A moment hierarchy for spins 2 on a deltoidal icositetrahedron

All 26 sites have spin s = 2. H = Σ J Sᵢ·Sⱼ over 48 bonds:
J = 1 on the path 1–2–…–19, the path 20–21–…–26, 1–18, 1–25, 2–17, 2–20, 3–8, 4–7, 4–17, 5–16, 6–11, 6–15, 7–10, 8–20, 9–21, 10–22, 12–15, 12–22, 13–23, 14–19, 14–26, 16–19, 18–26, 20–25, 21–24, 23–26
It has 1.5×10¹⁸ states and 48 site symmetries. Enclose its ground-state energy E₀.

Bounds are rounded outwards (lower ones down, upper ones up). Gaps and percentages come from the printed bounds.

Luttinger–Tisza. As a matrix, J + diag(μ) ⪰ 0 for μ = 3 on {1,3,5,9,11,13,19,24} and 4 on {2,4,6,7,8,10,12,14…18,20,21,22,23,25,26}. Then H + ½Σ μSᵢ² is a sum of squares, and E₀ ≥ −½Σ μ s(s+1) = −½(8×3×6 + 18×4×6) ≥ −288.00. With s² instead, unentangled states have ⟨H⟩ ≥ −192.00.

Or split H into solvable pieces and their symmetry images, and add up the minima. S(A) sums the spins on the sites A:
  S₂·S(1,3,17,20) ≥ −2×(8 + 1) = −18 [12 images]
So E₀ ≥ −12×18 = −216. Luttinger–Tisza's optimum would make S₂·S(1,3,17,20) ≈ −24.0, below its minimum.

Matrix-product states of spin 4 keeping 10, 30, 100 and 300 multiplets (130 s) certify E₀ ≤ −204.84, −208.19, −209.44 and −209.74. From below, minimize ⟨H⟩ over moments that obey ⟨O†O⟩ ≥ 0 for O in a growing span of operators, and two commutator conditions that any ground state meets. Quadratics are Sᵢ·Sⱼ, Sᵢ×Sⱼ and the symmetric traceless tensors SᵢᵃSⱼᵇ (also with i = j). Gaps are relative to the best trial energy, −209.74:
  the identity and the 26 spins, which is Luttinger–Tisza with the best μ (17 moments, <0.1 s): E₀ ≥ −288.00, gap 37%
  + quadratics on the 48 bonds (156 moments, 0.1 s): E₀ ≥ −212.34, gap 1.2%
  + quadratics on 132 pairs within distance 2 (640 moments, 0.6 s): E₀ ≥ −210.76, gap 0.49%
  + quadratics on all 325 pairs (1333 moments, 8 s): E₀ ≥ −210.15, gap 0.20%
  + ⟨[H, Sᵢ·Sⱼ×Sₖ]⟩ = 0 (1333 moments, 7 s): no gain at this precision
  + ⟨[O†, [H, O]]⟩ ≥ 0 (1333 moments, 17 s): E₀ ≥ −210.12, gap 0.18%
  + Sᵢ(Sⱼ·Sₖ) and Sᵢ·Sⱼ×Sₖ on connected sites (4429 moments, 57 s): E₀ ≥ −209.86, gap 0.057%
So −8.072 ≤ E₀/26 ≤ −8.066. Entanglement gains at least −192 + 209.74 = 17.74, and the enclosure's width, 0.12, is 0.68% of that.

The quadratics gain 77.85 in reaching −210.15. That bound falls to −216.19 (8% of the gain lost) without Sᵢ·Sⱼ, falls to −256.17 (59% of the gain lost) without Sᵢ×Sⱼ and barely changes without the tensors.

Uncertified mean ⟨Sᵢ·Sⱼ⟩ in the last relaxation (trial state in brackets), for 216 of the 325 pairs:
  distance 1: −4.43 (−4.43) on 24 pairs like 1–2, −4.32 (−4.31) on 24 pairs like 2–17
  distance 2: 3.75 (3.76) on 12 pairs like 1–3, 3.85 (3.85) on 24 pairs like 1–17, 3.79 (3.79) on 24 pairs like 2–4, 3.65 (3.65) on 12 pairs like 2–16, 3.71 (3.72) on 12 pairs like 7–15
  distance 3: −3.67 (−3.67) on 48 pairs like 1–4
  distance 4: 3.60 (3.61) on 12 pairs like 1–5
  distance 5: −3.54 (−3.55) on 24 pairs like 1–6
The pieces' gap of 3.0% arises as the trial state's unrounded correlations give S₂·S(1,3,17,20) ≈ −17.48 against −18.

With ⟨H⟩ at most the trial energy, quadratics and commutators certify that in any ground state ⟨Sᵢ·Sⱼ⟩, averaged over the 24 pairs like 2–17, is in [−4.34, −4.28], below the unentangled limit −4. Likewise 19 ≤ S(S+1) ≤ 22.9, so the total spin is 4. As no loop is frustrated, Lieb–Mattis agrees.